Barta bounds for the 5gπ level of LiHe⁴⁺ at R = 8

An electron in ℝ³ has H = −½Δ − 3/r_A − 2/r_B in atomic units, with A and B fixed 8 apart. With ξ = (r_A+r_B)/8 and η = (r_B−r_A)/8, 5gπ is ρe^(iφ)f(ξ)g(η), in cylindrical ρ and φ, where f has no node and g has 3 nodes. We enclose its energy E without any integral.

Bounds are rounded outwards (lower ones down, upper ones up). Gaps come from the printed bounds.

For E = −(1/32)p², 2r_Ar_B(H−E) acts on fg as the sum of
X = −(ξ²−1)∂² − 4ξ∂ + p²(ξ²−1) − 40ξ and Y = −(1−η²)∂² + 4η∂ + p²(1−η²) − 8η.
X's lowest eigenvalue α and Y's fourth β grow with p and cancel at 5gπ, so α + β ≥ 0 at some p proves E ≥ −(1/32)p². Barta's inequality, applied between the nodes, keeps them within the ranges of Xf/f and Yg/g for trial functions with the right numbers of nodes. These ratios have poles unless Xf and Yg vanish at the nodes.

From below, take p = 5, t = (ξ−1)/(ξ+1) in [0,1), and f = (ξ+1)^(2) e^(−5ξ). Then Xf/f has the term (10×4 − 40)ξ = 0, and the rest is −24 − 6t, which runs from −24.000 at t = 0 to −30.000 at 1. So α ≥ −30.00.
Put g = (η+0.69)(η−0.28)(η−0.82)exp(∫v dη) with v = ℓ + (η+0.69)(η−0.28)(η−0.82)(−0.4), where ℓ ≈ 0.805 + 2.314η − 0.314η² has the least degree that makes Yg vanish at −0.69, 0.28 and 0.82. Then Yg/g = 25 − 8η − 25η² − (1−η²)(3.076 + 3.448η + 4.959η² − 1.349η³ − 1.998η⁴ + 0.120η⁵ + 0.16η⁶) + 4η(0.742 + 2.526η − 0.150η² − 0.4η³) − (−10.134 − 7.184η − 16.452η² + 1.225η³ + 2.4η⁴), the last bracket coming from differentiating the factor (η+0.69)(η−0.28)(η−0.82). That is
32.057 − 1.297η − 0.327η² + 2.974η³ + 2.957η⁴ − 1.468η⁵ − 2.158η⁶ + 0.120η⁷ + 0.16η⁸,
whose turning and end values are 32.361 at η = −1, 32.492 at −0.77, 31.723 at 0.36 and 33.018 at 1. So β ≥ 31.72, α + β ≥ 1.72, and E ≥ −(1/32)(5)² ≥ −0.782. Here and below, coefficients are shown rounded, but each step and value uses the exact ones.

From above, take p = 4.2, and f = (ξ+1)^(2.76) e^(−4.2ξ). Then Xf/f has the term (8.4×4.76 − 40)ξ ≤ −0.016, and the rest is −28.704 − 10.378t, which runs from −28.704 at t = 0 to −39.082 at 1. Adding the ξ term's −0.016, α ≤ −28.72.
Put g = (η+0.64)(η−0.24)(η−0.8)exp(∫v dη) with v = ℓ + (η+0.64)(η−0.24)(η−0.8)(−0.2), where ℓ ≈ 0.779 + 1.627η − 0.181η² has the least degree that makes Yg vanish at −0.64, 0.24 and 0.8. Then Yg/g = 17.64 − 8η − 17.64η² − (1−η²)(2.291 + 2.394η + 2.212η² − 0.651η³ − 0.679η⁴ + 0.041η⁵ + 0.04η⁶) + 4η(0.754 + 1.722η − 0.101η² − 0.2η³) − (−12.323 − 6.340η − 11.008η² + 0.769η³ + 1.2η⁴)
= 27.672 − 1.037η + 0.334η² + 1.870η³ + 0.891η⁴ − 0.692η⁵ − 0.719η⁶ + 0.041η⁷ + 0.04η⁸,
whose turning and end values are 28.037 at η = −1, 28.166 at −0.73, 27.438 at 0.36 and 28.400 at 1. So β ≤ 28.41, α + β ≤ −0.31, and E ≤ −(1/32)(4.2)² ≤ −0.551.

At p = 5, β's floor 31.72 becomes 30.61 with the node −0.69 at −0.74, 27.30 with the node −0.69 at −0.64, 29.48 with the node 0.28 at 0.23, 30.34 with the node 0.28 at 0.33, 18.33 with the node 0.82 at 0.77, 22.32 with the node 0.82 at 0.87 and 31.56 without the coefficient −0.4. Without (ξ+1)^(2), Xf/f would fall like −20ξ and give no bound.

Tuning p, the nodes and the polynomials in the two exponents, of the listed degrees in t and η, gives these bounds on E. It starts from a fit to the finite-difference results below. The slack is how far the floors lie under α and β at the true p.
degrees | lower | upper | gap/(−E) | slack under α, β | time
0, 3 | −0.747 | −0.563 | 31% | 8, 0.3 | 90 ms
0, 4 | −0.739 | −0.568 | 29% | 8, 0.07 | 0.1 s
1, 5 | −0.6004 | −0.5925 | 1.3% | 0.02, 0.02 | 0.1 s
1, 6 | −0.6001 | −0.5927 | 1.2% | 0.02, 0.007 | 0.1 s
2, 7 | −0.59959 | −0.59939 | 0.033% | 0.005, 0.0006 | 0.1 s
3, 9 | −0.599454 | −0.599442 | 0.0020% | 4×10⁻⁵, 4×10⁻⁵ | 0.2 s
4, 11 | −0.59945186 | −0.59945140 | 7.7×10⁻⁵% | 1×10⁻⁵, 2×10⁻⁶ | 0.3 s

Finite differences, uncertified, give E ≈ −0.599452 and α = −β ≈ −28.84, with g vanishing at η ≈ −0.648, 0.249 and 0.802.